Testing seven moments of three qubits

X, Y, Z are Pauli matrices. Does any state have these means?
  (a) ⟨X₁⟩ = 0.9, ⟨X₂X₃⟩ = 0.3, ⟨Y₂Y₃⟩ = 0.4, ⟨Z₁X₃⟩ = 0.2, ⟨Z₂Z₃⟩ = 0.2, ⟨X₁Y₂Y₃⟩ = 0, ⟨X₁Z₂Z₃⟩ = 0.5
  (b) ⟨X₁⟩ = 0.4, ⟨X₂X₃⟩ = 0.1, ⟨Y₂Y₃⟩ = 0.7, ⟨Z₁X₃⟩ = 0.1, ⟨Z₂Z₃⟩ = −0.8, ⟨X₁Y₂Y₃⟩ = 0.1, ⟨X₁Z₂Z₃⟩ = −0.4
  (c) ⟨X₁⟩ = −0.8, ⟨X₂X₃⟩ = 0.1, ⟨Y₂Y₃⟩ = −0.1, ⟨Z₁X₃⟩ = −0.4, ⟨Z₂Z₃⟩ = −0.3, ⟨X₁Y₂Y₃⟩ = −0.4, ⟨X₁Z₂Z₃⟩ = 0.7
  (d) ⟨X₁⟩ = 0.9, ⟨X₂X₃⟩ = 0.3, ⟨Y₂Y₃⟩ = 0.3, ⟨Z₁X₃⟩ = −0.3, ⟨Z₂Z₃⟩ = −1, ⟨X₁Y₂Y₃⟩ = 0.3, ⟨X₁Z₂Z₃⟩ = −0.9

(a) For A = x₁·Z₁ + x₂·X₃ + x₃·X₁X₃ + x₄·iY₂Z₃ + x₅·iZ₂Y₃ with real x, every state has ⟨A†A⟩ = xᵀMx ≥ 0. Here Mᵢⱼ is the real part of ⟨Oᵢ†Oⱼ⟩, for the operators O in A:
  M₁₁ = 1; M₁₂ = ⟨Z₁X₃⟩; M₁₃ = 0; M₁₄ = 0; M₁₅ = 0
  M₂₂ = 1; M₂₃ = ⟨X₁⟩; M₂₄ = ⟨Y₂Y₃⟩; M₂₅ = −⟨Z₂Z₃⟩
  M₃₃ = 1; M₃₄ = ⟨X₁Y₂Y₃⟩; M₃₅ = −⟨X₁Z₂Z₃⟩
  M₄₄ = 1; M₄₅ = ⟨X₂X₃⟩
  M₅₅ = 1
With the given numbers, M = [[1, 0.2, 0, 0, 0], [0.2, 1, 0.9, 0.4, −0.2], [0, 0.9, 1, 0, −0.5], [0, 0.4, 0, 1, 0.3], [0, −0.2, −0.5, 0.3, 1]]. No principal 2 × 2 minor is negative. Completing squares,
  10xᵀMx = (2/5)(5x₁ + x₂)² + (1/10)(9x₂ + 10x₃ − 5x₅)² + (1/6)(3x₂ + 8x₄ + 5x₅)² + (1/30)(−11x₄ + 10x₅)² − (47/10)x₄².

The squared forms are independent, so a negative coefficient makes xᵀMx negative for some x, and no state has these means. For example, A = Z₁ − 4X₃ + 4X₁X₃ + iY₂Z₃ + iZ₂Y₃ demands 35 − 8⟨Z₁X₃⟩ − 32⟨X₁⟩ − 8⟨Y₂Y₃⟩ + 8⟨Z₂Z₃⟩ + 8⟨X₁Y₂Y₃⟩ − 8⟨X₁Z₂Z₃⟩ + 2⟨X₂X₃⟩ ≥ 0, but 35 − 8·0.2 − 32·0.9 − 8·0.4 + 8·0.2 − 8·0.5 + 2·0.3 = −0.4.

(b) With the given numbers, M = [[1, 0.1, 0, 0, 0], [0.1, 1, 0.4, 0.7, 0.8], [0, 0.4, 1, 0.1, 0.4], [0, 0.7, 0.1, 1, 0.1], [0, 0.8, 0.4, 0.1, 1]]. Completing squares,
  10xᵀMx = (1/10)(10x₁ + x₂)² + (1/10)(4x₂ + 10x₃ + x₄ + 4x₅)² + (1/110)(22x₂ + 33x₄ + 2x₅)² + (3/130)(13x₂ + 20x₅)² − (124/143)x₅².

No state has these means: A = 3X₃ − 2iY₂Z₃ − 2iZ₂Y₃ demands 17 − 12⟨Y₂Y₃⟩ + 12⟨Z₂Z₃⟩ + 8⟨X₂X₃⟩ ≥ 0, but 17 − 12·0.7 + 12·(−0.8) + 8·0.1 = −0.2.

(c) With the given numbers, M = [[1, −0.4, 0, 0, 0], [−0.4, 1, −0.8, −0.1, 0.3], [0, −0.8, 1, −0.4, −0.7], [0, −0.1, −0.4, 1, 0.1], [0, 0.3, −0.7, 0.1, 1]]. Completing squares,
  10xᵀMx = (2/5)(5x₁ − 2x₂)² + (1/10)(−8x₂ + 10x₃ − 4x₄ − 7x₅)² + (1/50)(10x₂ − 21x₄ − 13x₅)² + (1/4300)(−363x₄ + 86x₅)² − (5343/172)x₄².

No state has these means: A = Z₁ + 2X₃ + 2X₁X₃ + iY₂Z₃ + iZ₂Y₃ demands 11 + 4⟨Z₁X₃⟩ + 8⟨X₁⟩ + 4⟨Y₂Y₃⟩ − 4⟨Z₂Z₃⟩ + 4⟨X₁Y₂Y₃⟩ − 4⟨X₁Z₂Z₃⟩ + 2⟨X₂X₃⟩ ≥ 0, but 11 + 4·(−0.4) + 8·(−0.8) + 4·(−0.1) − 4·(−0.3) + 4·(−0.4) − 4·0.7 + 2·0.1 = −0.4.

(d) With the given numbers, M = [[1, −0.3, 0, 0, 0], [−0.3, 1, 0.9, 0.3, 1], [0, 0.9, 1, 0.3, 0.9], [0, 0.3, 0.3, 1, 0.3], [0, 1, 0.9, 0.3, 1]]. Completing squares,
  10xᵀMx = (1/10)(10x₁ − 3x₂)² + (1/10)(9x₂ + 10x₃ + 3x₄ + 9x₅)² + (1/100)(10x₂ + 3x₄ + 19x₅)² + (1/90100)(901x₄ − 27x₅)² − (1548/901)x₅².

No state has these means: A = Z₁ + 2X₃ − 2iZ₂Y₃ demands 9 + 4⟨Z₁X₃⟩ + 8⟨Z₂Z₃⟩ ≥ 0, but 9 + 4·(−0.3) + 8·(−1) = −0.2.